Extended Bose–Hubbard model on the checkerboard lattice at fixed chemical potential: moment bootstrap

Each site of the infinite checkerboard lattice (a square lattice with both diagonals in every second square) holds any number of bosons, n = b†b. A site has 4 square bonds and 2 diagonal bonds.
H = −Σ_square (b_i†b_j + h.c.) − ¼ Σ_diagonal (b_i†b_j + h.c.) + (2/3) Σ_square n_i n_j + (1/6) Σ_diagonal n_i n_j + 4 Σ n_i(n_i − 1) − 10 Σ n_i.
Bound e, the lowest energy per site over all particle numbers.

Bounds and proved ranges are rounded outwards (lower ends down, upper ends up). Gaps come from the rounded bounds.

For a first lower bound, dropping (b_i − b_j)†(b_i − b_j) ≥ 0 and n_i n_j ≥ 0 from every bond leaves 4n(n − 1) − (29/2)n on each site. For n = 0, 1, 2, … this convex function starts 0, −29/2, −21, −39/2, −10, so e ≥ −21.

Trial states give the upper bounds −11.990 from a mean-field product with ⟨n⟩ = 1.54 and |⟨b⟩| = 1.13; −12.100 from a product of clusters of 4 sites.

The bootstrap works with the moments of a large periodic lattice's ground state, which stays a ground state when averaged over the space group, complex conjugation and the global phase. Let 1 be a neighbour of site 0 across a square bond and 2 be a neighbour across a diagonal bond, and average over the choices. Then
e = −10⟨n⟩ + 4⟨b†²b²⟩ − 4⟨b₀†b₁⟩ − ½⟨b₀†b₂⟩ + (4/3)⟨n₀n₁⟩ + (1/6)⟨n₀n₂⟩.
Minimizing this under constraints that the ground state obeys gives a lower bound. For any operators O, the matrix ⟨O†O′⟩ is positive (positivity), and ⟨[H, O]⟩ = 0 (stationarity). As no O can lower the energy, the matrix G(O, O′) = ½⟨O†[H, O′] + O′†[H, O]⟩ is positive too (stability). For example,
G(b, b) = 10⟨n⟩ − 8⟨b†²b²⟩ + 4⟨b₀†b₁⟩ + ½⟨b₀†b₂⟩ − (8/3)⟨n₀n₁⟩ − (1/3)⟨n₀n₂⟩
G(b†, b†) = −10 + 9⟨n⟩ + 8⟨b†²b²⟩ − 4⟨b₀†b₁⟩ − ½⟨b₀†b₂⟩ + (8/3)⟨n₀n₁⟩ + (1/3)⟨n₀n₂⟩
G(n, n) = 4⟨b₀†b₁⟩ + ½⟨b₀†b₂⟩
G(b², b²) = 12⟨b†²b²⟩ − 16⟨b†³b³⟩ + 8⟨b₀†²b₀b₁⟩ + ⟨b₀†²b₀b₂⟩ − (16/3)⟨b₀†²b₁†b₀²b₁⟩ − (2/3)⟨b₀†²b₂†b₀²b₂⟩
G(b†b², b†b²) = 2⟨b†²b²⟩ − 14⟨b†³b³⟩ − 8⟨b†⁴b⁴⟩ + 8⟨b₀†²b₀b₁⟩ + ⟨b₀†²b₀b₂⟩ − (8/3)⟨b₀†²b₁†b₀²b₁⟩ − (1/3)⟨b₀†²b₂†b₀²b₂⟩ + 4⟨b₀†³b₀²b₁⟩ + ½⟨b₀†³b₀²b₂⟩ − (8/3)⟨b₀†³b₁†b₀³b₁⟩ − (1/3)⟨b₀†³b₂†b₀³b₂⟩
G(b†², b†²) = −24 + 60⟨n⟩ + 84⟨b†²b²⟩ + 16⟨b†³b³⟩ − 16⟨b₀†b₁⟩ − 2⟨b₀†b₂⟩ + (64/3)⟨n₀n₁⟩ + (8/3)⟨n₀n₂⟩ − 8⟨b₀†²b₀b₁⟩ − ⟨b₀†²b₀b₂⟩ + (16/3)⟨b₀†²b₁†b₀²b₁⟩ + (2/3)⟨b₀†²b₂†b₀²b₂⟩
G(b, b†b²) = 2⟨b†²b²⟩ − 8⟨b†³b³⟩ + 4⟨b₀†²b₀b₁⟩ + ½⟨b₀†²b₀b₂⟩ − (8/3)⟨b₀†²b₁†b₀²b₁⟩ − (1/3)⟨b₀†²b₂†b₀²b₂⟩

The first rung is positivity for the operators 1, b₀², b₀³, and b, b† and n on site 0 and its 6 neighbours. Later rungs add stationarity and stability, which grow with the moments in use, and these groups of operators with their adjoints (not counting any that the first rung has):
hops (12 operators): b_i†b_j, n_j on bonds at site 0
far (32 operators): b within two steps
cubics (62 operators): b_i, n_i b_i, n_i b_j, b_i†b_j² on the hops' bonds
pairs (25 operators): b_i², b_i b_j there
quartics (37 operators): b_i†²b_i², b_i†²b_i b_j, n_i n_j there
integers: ⟨O†(n₀ − m)(n₀ − m − 1)O′⟩ is positive, for m = 0…3 and O of degree 2 or less
Each dual certificate is checked in interval arithmetic. Its residual is controlled by a priori bounds ⟨b†ᵏbᵏ⟩ ≤ 2.9, 5.1, 7.4, 8.3, … for k = 1, 2, …, which follow from G(bᵏ, bᵏ) ≥ 0.

Each row keeps the earlier constraints. Where there was a choice, the first column shows the gap that each candidate would leave, and the best was taken. Gaps to −12.100 are relative to the size of the best trial state's hopping energy, which is 5.83.
gap if added | added | moments | largest matrix | e ≥ | gap | seconds (other candidates excluded)
– | first rung | 15 | 8 | −15.557 | 59% | 0.03
– | stationarity and stability | 59 | 8 | −15.557 | 59% | 0.03
hops 13%, far 59%, cubics 17%, pairs 59%, quartics 52%, integers 50% | hops | 243 | 20 | −12.869 | 13% | 0.2
far 13%, cubics 9.3%, pairs 10%, quartics 7.9%, integers 13% | quartics | 568 | 57 | −12.562 | 7.9% | 1
far 7.9%, cubics 7.4%, pairs 7.9%, integers 7.9% | cubics | 1686 | 57 | −12.533 | 7.4% | 10
far 5.7%, pairs 7.4%, integers 7.4% | far | 2709 | 57 | −12.435 | 5.7% | 30
pairs 5.7%, integers 5.7% | integers | 2709 | 57 | −12.434 | 5.7% | 30
– | pairs | 2712 | 57 | −12.432 | 5.7% | 41
The last rung has 147 stationarity equations. Its gap is 10% without stability, 8.0% without hops, 7.8% without cubics, 7.4% without far, 6.8% without quartics and still 5.7% without any one of stationarity, integers or pairs.

Some optimal moments of the first and last rungs follow. They are uncertified, and quantities at an optimum use their unrounded values. Extremizing a moment on the last rung, with the energy held below the best trial state's, proves a range for it. A dash marks a first-rung moment that isn't in e, or a range that wasn't calculated.
moment | first rung | last rung | proved range
⟨n⟩ | 1.68 | 1.56 | 1.44 to 1.65
⟨b†²b²⟩ | 1.15 | 1.41 | 1.12 to 1.64
⟨b₀†b₁⟩ | 1.68 | 1.33 | 1.13 to 1.41
⟨b₀†b₂⟩ | 1.682 | 1.283 | –
⟨n₀n₁⟩ | 2.829 | 2.332 | –
⟨b†³b³⟩ | – | 0.625 | –
At the last optimum, G(b, b†b²)² ≤ G(b, b) G(b†b², b†b²) reads 0.960² ≤ 3.29 × 2.87. The density is strictly between 1 and 2, which excludes a Mott insulator of integer filling. In all, −12.432 ≤ e ≤ −12.100. Fitted to the last rung's moments, the operator A ≈ b₀ + 0.81n₀b₀ − 0.5 Σ_square b_j + 0.022 Σ_diagonal b_j + 0.073n₀ Σ_square b_j − 0.035n₀ Σ_diagonal b_j − 0.068 Σ_square n_j b_j − 0.0023 Σ_diagonal n_j b_j has ⟨A†A⟩ = 0.0025 before rounding, against 1.6 for its first term alone, so its square is a nearly tight constraint.

With stationarity, stability, hops, quartics and cubics added, at other chemical potentials:
coefficient of Σ n | e ≥ | trial state's e | ⟨n⟩
−6 | −7.03 | −6.65 | 1.03 to 1.30
−8 | −9.60 | −9.19 | 1.22 to 1.49
−12 | −15.85 | −15.38 | 1.60 to 1.86
−14 | −19.54 | −19.05 | 1.79 to 2.04